Entropy of a five-state model with exclusions on the square lattice

Each site of the infinite square lattice is in one of the states a, b, c, d, e. Nearest neighbours may not form the pairs ce, dd or ee, in either order. All allowed configurations have weight 1. Bound κ = lim Z^(1/N), where Z sums these weights on a rectangle of N sites with free boundaries. The entropy per site is ln κ.

Bounds are rounded outwards (lower ones down, upper ones up), and the gaps between them come from the printed numbers.

Let λₙ and μₙ be the growth factors of Z per row on an open strip and on a cylinder, with rows of n sites. Building Z column by column instead uses a matrix S that is symmetric, because the weights are mirror symmetric. Rayleigh's principle for S, with half of a strip as trial vector, gives κ^(n−m) ≥ λₙ/λₘ for odd m < n, and tr Sⁿ gives κⁿ ≤ μₙ for even n (Calkin–Wilf).

Each growth factor is the top eigenvalue of a transfer matrix T. Rows equivalent under spatial symmetry or exchanging a with b form one class, as do those joined by a slash, which continue alike. Entry (i, j) sums the weights of all rows of class j that can follow one of class i. Rows that are forbidden, or that nothing can follow, are left out.

Strip of 1, on a, c, d, e: T = [2 1 1 1; 2 1 1 0; 2 1 0 1; 2 0 1 0] has the characteristic factor x⁴ − 3x³ − 6x² + x + 2, so λ₁ ≈ 4.3126.
Strip of 2, on aa/ab, ac, ad, ae, cc, cd, de: T = [4 4 4 4 1 2 2; 4 4 4 2 1 2 1; 4 4 2 4 1 1 1; 4 2 4 2 0 1 1; 4 4 4 0 1 2 0; 4 4 2 2 1 1 1; 4 2 2 2 0 1 1] maps (52, 46, 43, 36, 40, 39, 31) to (888, 785, 732, 614, 682, 660, 528), so 660/39 ≤ λ₂ ≤ 888/52. Numerically, λ₂ ≈ 17.046. Closing it changes nothing, so μ₂ = λ₂.
Cylinder of 3, on aaa/aab, aac/abc, aad/abd, aae/abe, acc, acd, ade, ccc, ccd: T = [8 12 12 12 6 12 12 1 3; 8 12 12 8 6 12 8 1 3; 8 12 8 12 6 8 8 1 2; 8 8 12 8 2 8 8 0 1; 8 12 12 4 6 12 4 1 3; 8 12 8 8 6 8 6 1 2; 8 8 8 8 2 6 6 0 1; 8 12 12 0 6 12 0 1 3; 8 12 8 4 6 8 4 1 2] maps (31, 28, 26, 22, 26, 24, 19, 23, 22) to (1921, 1757, 1623, 1378, 1593, 1497, 1188, 1429, 1371), so 1593/26 ≤ μ₃ ≤ 1757/28. Numerically, μ₃ ≈ 62.342.

Each eigenvalue lies between a Rayleigh quotient and the largest ratio (Tv)ᵢ/vᵢ of a positive vector (Collatz–Wielandt), and what follows uses those enclosures unrounded, or the exact values. The table takes the best m, and gives the least gap so far in ln κ over the entropy, Δ ≈ 1.38 per site. The time at n = 5 includes finding μ₅.
n | m | κ ≥ | κ ≤ | gap/Δ | time
2 | 1 | 3.9525 | 4.1287 | 3.2% | <0.01 s
3 | 1 | 3.9687 | – | 2.9% | <0.01 s
4 | 3 | 3.9831 | 3.9876 | 0.082% | 0.02 s
5 | 3 | 3.9832 | – | 0.080% | 0.09 s
6 | 5 | 3.98342 | 3.98367 | 0.0045% | 0.6 s
7 | 5 | 3.98342 | – | 0.0045% | 0.7 s
8 | 7 | 3.983424 | 3.983443 | 0.00035% | 18 s

Parity matters here: λ₃/λ₂ = 3.9851 exceeds κ and μ₃^(1/3) = 3.965 is below κ.

Altogether 1.3821417 ≤ ln κ ≤ 1.3821466. With activities exp(∓0.005) for state c, μ₈ gives κ ≤ 3.979566 and κ ≤ 3.987345. By convexity, with κ ≥ 3.983424, its share ρ of the sites obeys 0.1937 ≤ ρ ≤ 0.1968.